Delsarte–Yudin bounds for 17 particles on a circle with the dome-shaped repulsion max(0, 1 − (r/1.7)²)²

N = 17 classical particles lie on the unit circle in ℝ², and r is the chord between two. The energy E sums max(0, 1 − (r/1.7)²)² over all 136 pairs, and E₀ is its minimum. Particles may coincide.

Bounds are rounded outwards (lower ones down, upper ones up). Gaps and the slack on the trial come from the printed bounds, and shares of the slack are rounded so that they add up.

Write max(0, 1 − (r/1.7)²)² as f(t), with t = x·y = 1 − r²/2. For a pair at the angle θ put P_k(t) = cos kθ. By the addition theorem, each structure factor S_k = 1 + (2/17) Σ_pairs P_k(t) is a sum of squares. For h = Σ c_k P_k,
E = 144.5 c₀ − 8.5 h(1) + Σ_pairs (f − h) + 8.5 Σ_(k≥1) c_k S_k,
so E₀ ≥ 144.5 c₀ − 8.5 h(1) if h ≤ f and c₁, c₂, … ≥ 0. Numerically f = 0.307 + 0.476 P₁ + 0.201 P₂ + 0.0234 P₃ − 0.0104 P₄ + 0.00195 P₅ + 0.00152 P₆ + … The negative P₄ term rules out h = f.

Linear programs find h, and interval arithmetic proves h ≤ f. The dual optimum (uncertified) gives a particle w partners at each contact point t, and its first negative S_k shows the least degree worth trying next.
degree | t (w) with w ≥ 0.01 | f(t) | lower bound | next S_k ≤ −0.002 (k ≤ 30) | seconds
1 | −0.063 (16) | 0.07 | 9.5 | S₂ = −15 | 0.06
2 | −1 (5.5), 0.433 (10.5) | 0, 0.369 | 32.86 | S₃ = −15 | 0.04
3 | −1 (4.3), 0 (8.5), 1 (3.3) | 0, 0.095, 1 | 34.477 | – | 0.05

The best of 300 descents puts the particles on 4 sites, to within r = 0.02: 1 site holding 5 and 3 sites holding 4. Pairs of sites lie at t = −1 (×1), −0.995 (×1), −0.049 (×2), 0.049 (×2). Its S_k start 0.021, 0.064, 0.28, 17, 0.054, 0.11. Its verified energy gives 34.477 ≤ E₀ ≤ 34.745. Random positions average 41.800, so the correlation energy (the amount that the upper bound saves) is 7.055. Relative to the correlation energy, the gap is 358% at degree 1, 27% at 2 and 3.8% at 3.

A short certificate is exactly
h = 0.29739 + 0.4816 P₁ + 0.2026 P₂ + 0.0184 P₃,
with h ≤ f proved on 12 subintervals. It has h(1) = 0.99999 against f(1) = 1, so E₀ ≥ 34.472. Its slack on the trial is 0.273. From unrounded values, the S_k supply 89.0% of that, including S₁ (32.5%), S₂ (40.3%) and S₃ (16.2%). The table shares out the rest, assigning the trial's pairs to the nearest local minimum of f − h.
t | P₁, P₂, P₃ | f | h | pairs | share of slack
−1 | −1, 1, −1 | 0 | −0.00001 | 36 | 4.8%
0.001 | 0.001, −1, −0.003 | 0.09527 | 0.09522 | 72 | 6.1%
1 | 1, 1, 1 | 1.00000 | 0.99999 | 28 | 0.1%

The same h gives E₀ ≥ 0.148695N² − 0.499995N for every N.
N | lower | trial's sites × occupancy | upper
15 | 25.956 | 3×4 + 1×3 | 26.203
16 | 30.06600 | 4×4 | 30.06966
17 | 34.472 | 1×5 + 3×4 | 34.745
18 | 39.177 | 2×5 + 2×4 | 39.493
19 | 44.178 | 3×5 + 1×4 | 44.431

Must particles come close? If all pairs have r ≥ r₀, h ≤ f is only needed there, and degree 30 gives E ≥ 34.495 for r₀ = 0.05, E ≥ 34.652 for r₀ = 0.1 and E ≥ 35.271 for r₀ = 0.2. The last exceeds the upper bound, so every ground state has a pair with r < 0.2.